Three proposed lower bounds for three attracting masses, 1, 9 and 9

In the 3D continuum (ħ = 1), three particles with masses 1, 9 and 9 have
H = p₁²/2 + p₂²/18 + p₃²/18 − 2/r₁₂ − 3/r₁₃ − 1/r₂₃.
E is the bottom of the spectrum at zero total momentum, with no exchange symmetry imposed.
Test these claims.
(a) E is concave in the inverse masses and couplings, so they may be replaced by their means, 11/27 and 2. Hall and Post's bound then gives E ≥ −(9/8)·2²/(11/27).
(b) The local energy of exp(−0.9r₁₂ − 1.35r₁₃ − 9r₂₃/4) is at least its value for a large triangle, where the 1/r terms vanish and no cosine exceeds 1: E ≥ (−1.8 − 4.05 − 9/4 − 4.86 − 0.9 − 1.35)/4.
(c) The local energy of exp(−1.8r₁₂ − 2.7r₁₃ − 9r₂₃/2) is −8.1 − 4.86·cos θ₁ − 0.9·cos θ₂ − 1.35·cos θ₃, with θᵢ the angle at i. A triangle's cosines sum to at most 3/2, at 60°, so E ≥ −8.1 − (4.86 + 0.9 + 1.35)/2.

Final and intermediate bounds are rounded outwards (lower ones down, upper ones up) unless marked otherwise, with their coefficients rounded in the safe direction. The gap comes from the printed bounds.

1. A trial state. Any state's mean energy bounds E from above. Put r₁₂ = x + y, r₁₃ = x + z, r₂₃ = y + z, with volume r₁₂r₁₃r₂₃ dx dy dz. For the weight exp(−αx − βy − γz), let Π = αβγ. In units of 1/Π³, the overlap (the integral of 1) is 2(α + β + γ)(αβ + αγ + βγ) − 4Π, and the integral of 1/r₁₂ is 2α²β² + (α + β + γ)Π. By parts, ψ = e^(−F) has ⟨p²⟩ = ⟨∇²F⟩/2. Take ψ = exp(−r₁₂ − 3r₁₃/2 − 3r₂₃).
ψ² has (α, β, γ) = (5, 8, 9), Π = 360 and overlap 2·22·157 − 4·360 = 5468. 1/r₁₂ gives 2·40² + 7920 = 11120, 1/r₁₃ gives 2·45² + 7920 = 11970 and 1/r₂₃ gives 2·72² + 7920 = 18288.
Then p₁² gives 11120 + (3/2)·11970 = 29075, p₂² gives 11120 + 3·18288 = 65984 and p₃² gives (3/2)·11970 + 3·18288 = 72819. The kinetic energy is (1/2)·29075 + (1/18)·65984 + (1/18)·72819 = 200239/9 and the net attraction is 2·11120 + 3·11970 + 18288 = 76438.
Multiplying the exponents by λ gives ⟨H⟩ ≤ 4.0690λ² − 13.979λ. At λ ≈ 1.718, E ≤ −13.979²/(4·4.0690) ≤ −12.00.

2. A bound that holds. Each of these momenta is conjugate to its pair's separation, and is squared using p₁ + p₂ + p₃ = 0:
k₁₂ = 3p₁/4 − p₂/4, k₁₂² = 3p₁²/4 + p₂²/4 − 3p₃²/16
k₁₃ = 5p₁/6 − p₃/6, k₁₃² = 5p₁²/6 − 5p₂²/36 + p₃²/6
k₂₃ = p₂/2 − p₃/2, k₂₃² = −p₁²/4 + p₂²/2 + p₃²/2
The kinetic energy is at least 0.268k₁₂² + 0.383k₁₃² + 0.0835k₂₃², term by term:
p₁²: (3/4)·0.268 + (5/6)·0.383 − (1/4)·0.0835 ≤ 1/2
p₂²: (1/4)·0.268 − (5/36)·0.383 + (1/2)·0.0835 = 1/18
p₃²: −(3/16)·0.268 + (1/6)·0.383 + (1/2)·0.0835 ≤ 1/18
As ak² − g/r ≥ −g²/(4a), E ≥ −(4/0.268 + 9/0.383 + 1/0.0835)/4 ≥ −12.61.

3. The claims.
(a) comes to −11.05 (rounded down), and is false: the trial state lies at least 0.95 below it. Concavity runs the other way: the symmetric system is the mean of the six relabellings of this one, so its energy is at least E.
(b) comes to −3.81 (rounded down), and is false: the trial state lies at least 8.19 below it. Those exponents are half the cusp values, so −1/r₁₂ − 3/(2r₁₃) − 1/(2r₂₃) is left over and the local energy has no lower bound.
(c) comes to −11.66 (rounded down), and is false: the trial state lies at least 0.34 below it. With unequal weights the equilateral triangle isn't the worst: the cosine terms reach 4.86 + 1.35 − 0.9 = 5.31, not 3.555.

Result: −12.61 ≤ E ≤ −12.00. The gap is 5.1% of the trial state's total binding, 12.00.